Choosing moments to bound the energy of a C₁₂H₁₂ hydrocarbon with one pentagon in the Hubbard model

The molecule is C₁₂H₁₂, with the SMILES C=CC(C=C)=CC1=CC(=C)C=C1. Its 12 carbons, numbered in that order, have one π orbital each, and the 12 bonds are 1–2–3–4–5, 6–7–8–9–10, 11–12, 3–6, 7–12 and 9–11. The Hamiltonian is H = −t Σ hᵢⱼ + U Σ nᵢ↑nᵢ↓, where hᵢⱼ = Σσ (c†ᵢσ cⱼσ + h.c.) hops along a bond. Here t = 1 and U = 1.5, so energies are in units of t.

E₀ is the lowest energy of this finite lattice model with 12 π electrons. Which of 11 families of constraints raise a lower bound on it most?

Bounds are rounded outwards (lower ones down, upper ones up). Unless stated otherwise, gaps and percentages come from the printed numbers.

The Hückel levels are −2.264, −1.912, −1.209, −1, −0.728, −0.330, 0.204, 0.594, 1, 1.672, 1.853 and 2.120, so 12 free electrons close a shell below a gap of 0.534, at a total of −14.89. With the interaction, the best determinant found, which breaks spin symmetry with |n↑ − n↓| up to 0.13, gives E₀ ≤ −10.355, and a Lanczos vector of spin 0 over 853,776 determinants gives E₀ ≤ −10.920. Their difference, 0.565, serves as the correlation energy.

A ground state makes the matrix ⟨A†B⟩ positive semidefinite for A, B in any list of operators, and has ⟨A†(Σnᵢ − 12)⟩ = 0, so the least ⟨H⟩ under these conditions is a lower bound. The first list has 1, cᵢσ, nᵢ, nᵢ↑nᵢ↓, cᵢ↑cᵢ↓, the spins Sᵢ and their adjoints. Averaging over spin rotations and the symmetry (1↔5, 2↔4) leaves 354 unknown moments, and the bound is −14.779. No state has the optimal moments found. They make atom 2 empty, single and double with probabilities p₀ = 0.000, p₁ = 1.000 and p₂ = 0.000, for which Cauchy–Schwarz limits √(⟨h₁₂⟩² + ⟨h₂₃⟩²) to √(8p₁)(√p₀ + √p₂) = 0.00, yet they have √(1.762² + 0.891²) = 1.97.

At atom 3 the equations of motion are
  [c₃↑, H] = −c₂↑ − c₄↑ − c₆↑ + 1.5n₃↓c₃↑,
  [n₃↓c₃↑, H] = 1.5n₃↓c₃↑ − (n₃↓c₂↑ − S⁻₃c₂↓ + c†₂↓c₃↑c₃↓) − (n₃↓c₄↑ − S⁻₃c₄↓ + c†₄↓c₃↑c₃↓) − (n₃↓c₆↑ − S⁻₃c₆↓ + c†₆↓c₃↑c₃↓).
They suggest some of these 11 candidates, each taken together with adjoints, spin-rotated images and i ↔ j:
- Hubbard operators: nᵢ↓cᵢ↑ on the 12 atoms
- spin-flip hops: c†ᵢ↑cⱼ↓ on the 12 bonds
- singlet pairs: cᵢ↑cⱼ↓ − cᵢ↓cⱼ↑ on the 12 bonds
- spin-dressed electrons: Sᶻᵢcⱼ↑ + S⁻ᵢcⱼ↓ on the 12 bonds
- charge-dressed electrons: nᵢcⱼ↑ on the 12 bonds
- pair-dressed holes: c†ⱼ↓cᵢ↑cᵢ↓ on the 12 bonds
- spin twists: Sᵢ×Sⱼ on the 12 bonds
- assisted hops: Σσ (nᵢ,−σ − ½)c†ᵢσ cⱼσ on the 12 bonds
- distant spin dressings: Sᶻᵢcₖ↑ + S⁻ᵢcₖ↓ on the 15 pairs i, k two bonds apart
- two-site density matrices: ρ ⪰ 0 on the 12 bonds
- three-site density matrices: ρ ⪰ 0 on the 15 connected triples

Each round tries every candidate left. The table gives the share of the remaining gap that it closes, and the best is kept. A row ends when its family is kept, and too large means over 3500 moments. Nothing tried in round 5 reaches 2%, so we stop there. Figures for sets whose bounds aren't printed use unrounded values.

candidate | round 1 | round 2 | round 3 | round 4 | round 5
Hubbard operators | 90%
spin-flip hops | 12% | 0% | 4% | 1% | 1%
singlet pairs | 46% | 0% | 0% | 0% | 0%
spin-dressed electrons | 0% | 57%
charge-dressed electrons | 60% | 19% | 14% | 9%
pair-dressed holes | 54% | 11% | 11% | 6% | too large
spin twists | 0% | 0% | 3% | 1% | 0.3%
assisted hops | 45% | 0% | 1% | 0.3% | too large
distant spin dressings | 0% | 40% | 51%
two-site density matrices | 39% | <0.1% | 1% | 1% | 1%
three-site density matrices | 70% | 18% | 22% | 8% | too large

round | added | moments | largest block | seconds for the kept set | E₀ ≥ | gap/correlation energy
1 | Hubbard operators | 496 | 20 | 0.2 | −11.325 | 72%
2 | spin-dressed electrons | 1010 | 40 | 1 | −11.093 | 31%
3 | distant spin dressings | 2057 | 65 | 6.6 | −11.005 | 15%
4 | charge-dressed electrons | 3171 | 85 | 21 | −10.997 | 14%

The spin-dressed electrons work together with the Hubbard operators: they raise the bound by under 0.001 in round 1, but by 0.232 in round 2. Once the Hubbard operators are in, the gain from three-site density matrices falls from 2.704 to 0.071. Leaving one family out of the final set multiplies its gap by 8.9 (Hubbard operators), 2.3 (spin-dressed electrons), 1.94 (distant spin dressings) and 1.10 (charge-dressed electrons).

Here are some uncertified moments of the optima found, beside the symmetry-averaged trial state's. Spin correlations are left out where the energy needn't fix them yet.

moment | round 1 | round 2 | round 4 | trial state
⟨n₁⟩ | 0.998 | 0.996 | 0.998 | 0.999
⟨n₂⟩ | 0.994 | 0.997 | 0.998 | 0.999
⟨n₃⟩ | 0.999 | 0.998 | 0.999 | 1.000
⟨n₆⟩ | 0.969 | 0.980 | 0.984 | 0.989
⟨n₇⟩ | 1.020 | 1.026 | 1.024 | 1.025
⟨n₁↑n₁↓⟩ | 0.134 | 0.150 | 0.158 | 0.166
⟨n₂↑n₂↓⟩ | 0.171 | 0.180 | 0.183 | 0.186
⟨n₃↑n₃↓⟩ | 0.168 | 0.187 | 0.195 | 0.204
⟨n₆↑n₆↓⟩ | 0.136 | 0.162 | 0.175 | 0.186
⟨n₇↑n₇↓⟩ | 0.187 | 0.209 | 0.212 | 0.219
⟨h₁₂⟩ | 1.625 | 1.646 | 1.657 | 1.683
⟨h₂₃⟩ | 0.916 | 0.891 | 0.875 | 0.847
⟨h₃₆⟩ | 1.216 | 1.273 | 1.313 | 1.358
⟨h₆₇⟩ | 1.047 | 1.034 | 1.005 | 0.965
⟨h₇₈⟩ | 1.162 | 1.254 | 1.296 | 1.348
⟨S₁·S₂⟩ | – | −0.401 | −0.397 | −0.403
⟨S₂·S₃⟩ | – | −0.141 | −0.109 | −0.094
⟨S₃·S₆⟩ | – | −0.258 | −0.248 | −0.251
⟨S₆·S₇⟩ | – | −0.168 | −0.143 | −0.121

The mean occupations per one-electron orbital, each rounded on its own, are:

level | round 1 | round 2 | round 4 | trial state
−2.264 | 1.985 | 1.984 | 1.978 | 1.978
−1.912 | 1.980 | 1.976 | 1.974 | 1.973
−1.209 | 1.949 | 1.949 | 1.952 | 1.949
−1.000 | 1.933 | 1.944 | 1.944 | 1.943
−0.728 | 1.849 | 1.909 | 1.920 | 1.938
−0.330 | 1.584 | 1.743 | 1.817 | 1.889
0.204 | 0.470 | 0.273 | 0.200 | 0.120
0.594 | 0.134 | 0.085 | 0.074 | 0.069
1.000 | 0.061 | 0.058 | 0.058 | 0.056
1.672 | 0.022 | 0.030 | 0.030 | 0.031
1.853 | 0.018 | 0.026 | 0.028 | 0.029
2.120 | 0.014 | 0.023 | 0.024 | 0.023

With the multipliers checked in interval arithmetic, the families kept give −10.997 ≤ E₀ ≤ −10.920. For other values of U, here is the bracket with the first list and Hubbard operators, and the share of it that one more family closes.

U | 1 | 2 | 4 | 8 | 16
E₀ ≤ | −12.113 | −9.854 | −6.733 | −3.845 | −2.002
E₀ ≥ | −12.323 | −10.460 | −7.896 | −5.097 | −2.854
spin-flip hops | 0% | 0% | 0% | 0% | 0%
singlet pairs | 0% | 0% | 0% | 0% | 0%
spin-dressed electrons | 57% | 57% | 57% | 60% | 65%
charge-dressed electrons | 21% | 18% | 17% | 19% | 16%
pair-dressed holes | 14% | 9% | 7% | 5% | 2%
spin twists | 0% | 0% | 0% | 0% | 0%
assisted hops | 0% | 0% | 0% | 0% | 0%
distant spin dressings | 44% | 37% | 29% | 21% | 11%
two-site density matrices | 0% | 0% | 0% | 0% | 0%
three-site density matrices | 13% | 21% | 27% | 37% | 46%